Intermediate Hamiltonians for the Morse potential in two dimensions

In the continuum in two dimensions, H = −∇² + V(r) (ħ = 1, mass ½), with V(r) = 80(2e^(−2r) − 2e^(−r)). Bound the lowest level E with |m| = 1 and with |m| = 2, by splitting off a solvable Coulomb Hamiltonian H₀ and projecting the rest on N functions. Errors, in brackets, are relative to the binding energy.

Bounds are rounded outwards (lower ones down, upper ones up), and the Sturmians' κ and Z in the safe direction. Errors come from the printed numbers.

Write H = H₀ + W with W > 0. By Cauchy–Schwarz, W ≥ Σ|i⟩(B⁻¹)ᵢⱼ⟨j| for any N functions, where Bᵢⱼ = ⟨i|1/W|j⟩. Bazley takes H₀'s lowest eigenstates, so the levels are bounded below by those of an N×N matrix, but capped at the first level of H₀ that is left out. Ritz's upper bound uses ⟨i|W|j⟩ in place of B⁻¹. Integrals and eigenvalues are enclosed in interval arithmetic, and errors are measured from the middle of a validated node count's interval. The tables give that matrix's lowest eigenvalue, the cap, and the resulting bounds.

For |m| = 1, −32.152631 < E < −32.152630, and the next level is between −21.238 and −21.237. The base potential −45/r leaves W = 45/r − 160e^(−r) + 160e^(−2r). H₀'s levels begin −225, −81 and −2025/49, and its first two reduced radial functions are r^(3/2) e^(−15r) and (1 − 6r)r^(3/2) e^(−9r). In the first, ⟨1/W⟩ ≈ 0.003254262, whose inverse 307.289 replaces ⟨W⟩ ≈ 433.264. For N = 2, with normalized functions, B ≈ [[0.00325426, −0.00158713], [−0.00158713, 0.0155164]] and B⁻¹ ≈ [[323.424, 33.0822], [33.0822, 67.8318]].
N | matrix's lowest | cap | lower | Ritz | lower, next level
1 | 82.3 | −81 | −81.0 (152%) | 209 (750%) | −81.0 (281%)
2 | −22.24 | −2025/49 | −41.4 (29%) | −8.1 (75%) | −41.4 (95%)
3 | −33.44 | −25 | −33.5 (4.2%) | −30.8 (4.2%) | −25.0 (18%)
4 | −32.660 | −2025/121 | −32.66 (1.6%) | −31.92 (0.72%) | −21.81 (2.7%)
6 | −32.308 | −9 | −32.31 (0.49%) | −32.099 (0.17%) | −21.74 (2.4%)
The cap sets the lower bound on E at N = 1 and 2.

The deeper base −78/r, tuned for N = 6, has the levels −676, −243.36 and −6084/49. In its lowest state, ⟨1/W⟩ ≈ 0.001005206, whose inverse 994.821 replaces ⟨W⟩ ≈ 1341.32. For N = 2, with normalized functions, B ≈ [[0.00100521, −0.000393485], [−0.000393485, 0.00330209]] and B⁻¹ ≈ [[1043.49, 124.345], [124.345, 317.656]].
N | matrix's lowest | cap | lower | Ritz | lower, next level
1 | 318.8 | −243.36 | −244 (659%) | 666 (2170%) | −244 (1050%)
2 | 28.66 | −6084/49 | −124.2 (286%) | 49.9 (255%) | −125 (489%)
3 | −19.47 | −676/9 | −75.2 (134%) | −13.2 (59%) | −75.2 (254%)
4 | −31.08 | −6084/121 | −50.3 (56%) | −29.7 (7.6%) | −50.3 (137%)
6 | −32.153063 | −27.04 | −32.15307 (0.0014%) | −32.15220 (0.0013%) | −27.1 (28%)
The cap sets the lower bound on E at N = 1, 2, 3 and 4.

Bound Coulomb states are not complete, but the Sturmians Sₙ, which are r^(3/2) e^(−κr) times Laguerre polynomials orthonormal in the weight 1/r, are. With a base −Z/r, they make H₀ + κ² diagonal, with entries 2κ(n + 1.5) − Z for n = 0, 1, …. Projecting W on Sₙ/r then proves E ≥ −κ² if that diagonal plus B⁻¹ is positive, and no omitted entry is negative. Any Z ≥ 42 keeps W positive, and Z is taken about as large as the omitted entries allow. The Ritz column uses its own κ, at which −κ² is its result. For N = 1, κ = 9 and Z = 45 give the entries −18 and 0, and B⁻¹ ≈ 40.5740 lifts the first to 23. For N = 2, κ = 6.43 and Z = 45 give the entries −25.71, −12.85 and 0.01. Then B ≈ [[0.0270417, −0.00591969], [−0.00591969, 0.0387502]], and the sum [[12.5494, 5.84471], [5.84471, 13.8492]] has determinant 140.
N | κ | Z | lower | Sturmian Ritz | time
1 | 9 | 45 | −81.0 (152%) | −16.9 (47%) | 50 ms
2 | 6.43 | 45 | −41.4 (29%) | −26.9 (16%) | 0.3 s
3 | 5.6731 | 51 | −32.185 (0.10%) | −31.22 (2.9%) | 0.4 s
4 | 5.67112 | 62 | −32.1617 (0.028%) | −32.127 (0.080%) | 0.4 s
6 | 5.670342 | 85 | −32.15278 (0.00046%) | −32.15197 (0.0021%) | 0.8 s
From below, six Sturmians beat the best result with six bound states.

For |m| = 2, −27.7387184 < E < −27.7387182, and the next level is between −17.40687 and −17.40686. With the base −45/r, H₀'s levels begin −81, −2025/49 and −25, and its first two reduced radial functions are r^(5/2) e^(−9r) and (1 − 18r/7)r^(5/2) e^(−45r/7). In the first, ⟨1/W⟩ ≈ 0.011332966, whose inverse 88.2382 replaces ⟨W⟩ ≈ 131.357. For N = 2, with normalized functions, B ≈ [[0.01133297, −0.009109062], [−0.009109062, 0.07382626]] and B⁻¹ ≈ [[97.9523, 12.0859], [12.0859, 15.0365]].
N | matrix's lowest | cap | lower | Ritz | lower, next level
1 | 7.24 | −2025/49 | −41.4 (49%) | 50.4 (282%) | −41.4 (138%)
2 | −29.44 | −25 | −29.5 (6.3%) | −21.9 (21%) | −25.0 (44%)
3 | −28.204 | −2025/121 | −28.21 (1.7%) | −27.54 (0.72%) | −19.1 (9.7%)
4 | −27.869 | −2025/169 | −27.87 (0.47%) | −27.697 (0.15%) | −18.9 (8.6%)
6 | −27.7690 | −2025/289 | −27.769 (0.11%) | −27.7313 (0.027%) | −18.20 (4.6%)
The cap sets the lower bound on E at N = 1.

The deeper base −70/r, tuned for N = 6, has the levels −196, −100 and −4900/81. In its lowest state, ⟨1/W⟩ ≈ 0.00342776, whose inverse 291.736 replaces ⟨W⟩ ≈ 368.142. For N = 2, with normalized functions, B ≈ [[0.00342776, −0.00148662], [−0.00148662, 0.00975545]] and B⁻¹ ≈ [[312.381, 47.6034], [47.6034, 109.761]].
N | matrix's lowest | cap | lower | Ritz | lower, next level
1 | 95.7 | −100 | −100.0 (261%) | 173 (724%) | −100.0 (474%)
2 | −8.40 | −4900/81 | −60.5 (118%) | 3.7 (113%) | −60.5 (248%)
3 | −26.42 | −4900/121 | −40.5 (46%) | −24.1 (13%) | −40.5 (133%)
4 | −27.738475 | −4900/169 | −29.0 (4.5%) | −27.7313 (0.027%) | −29.0 (67%)
6 | −27.7387650 | −4900/289 | −27.738765 (0.00017%) | −27.738659 (0.00021%) | −17.4140 (0.041%)
The cap sets the lower bound on E at N = 1, 2, 3 and 4.

With Sturmians, the entries are 2κ(n + 2.5) − Z. For N = 1, κ = 6.43 and Z = 45 give the entries −12.85 and 0.01, and B⁻¹ ≈ 28.4937 lifts the first to 16. For N = 2, κ = 5.278 and Z = 47.4 give the entries −21.01, −10.454 and 0.102. Then B ≈ [[0.03806006, −0.01734265], [−0.01734265, 0.06402982]], and the sum [[8.96354, 8.11842], [8.11842, 7.36262]] has determinant 0.086.
N | κ | Z | lower | Sturmian Ritz | time
1 | 6.43 | 45 | −41.4 (49%) | −18.4 (34%) | 70 ms
2 | 5.278 | 47.4 | −27.86 (0.44%) | −25.7 (7.3%) | 0.2 s
3 | 5.2696 | 57 | −27.769 (0.11%) | −27.650 (0.32%) | 0.3 s
4 | 5.26696 | 68 | −27.7409 (0.0079%) | −27.683 (0.20%) | 0.4 s
6 | 5.2667618 | 89 | −27.738780 (0.00022%) | −27.7363 (0.0087%) | 0.7 s
From below, these Sturmians don't beat the best result with six bound states.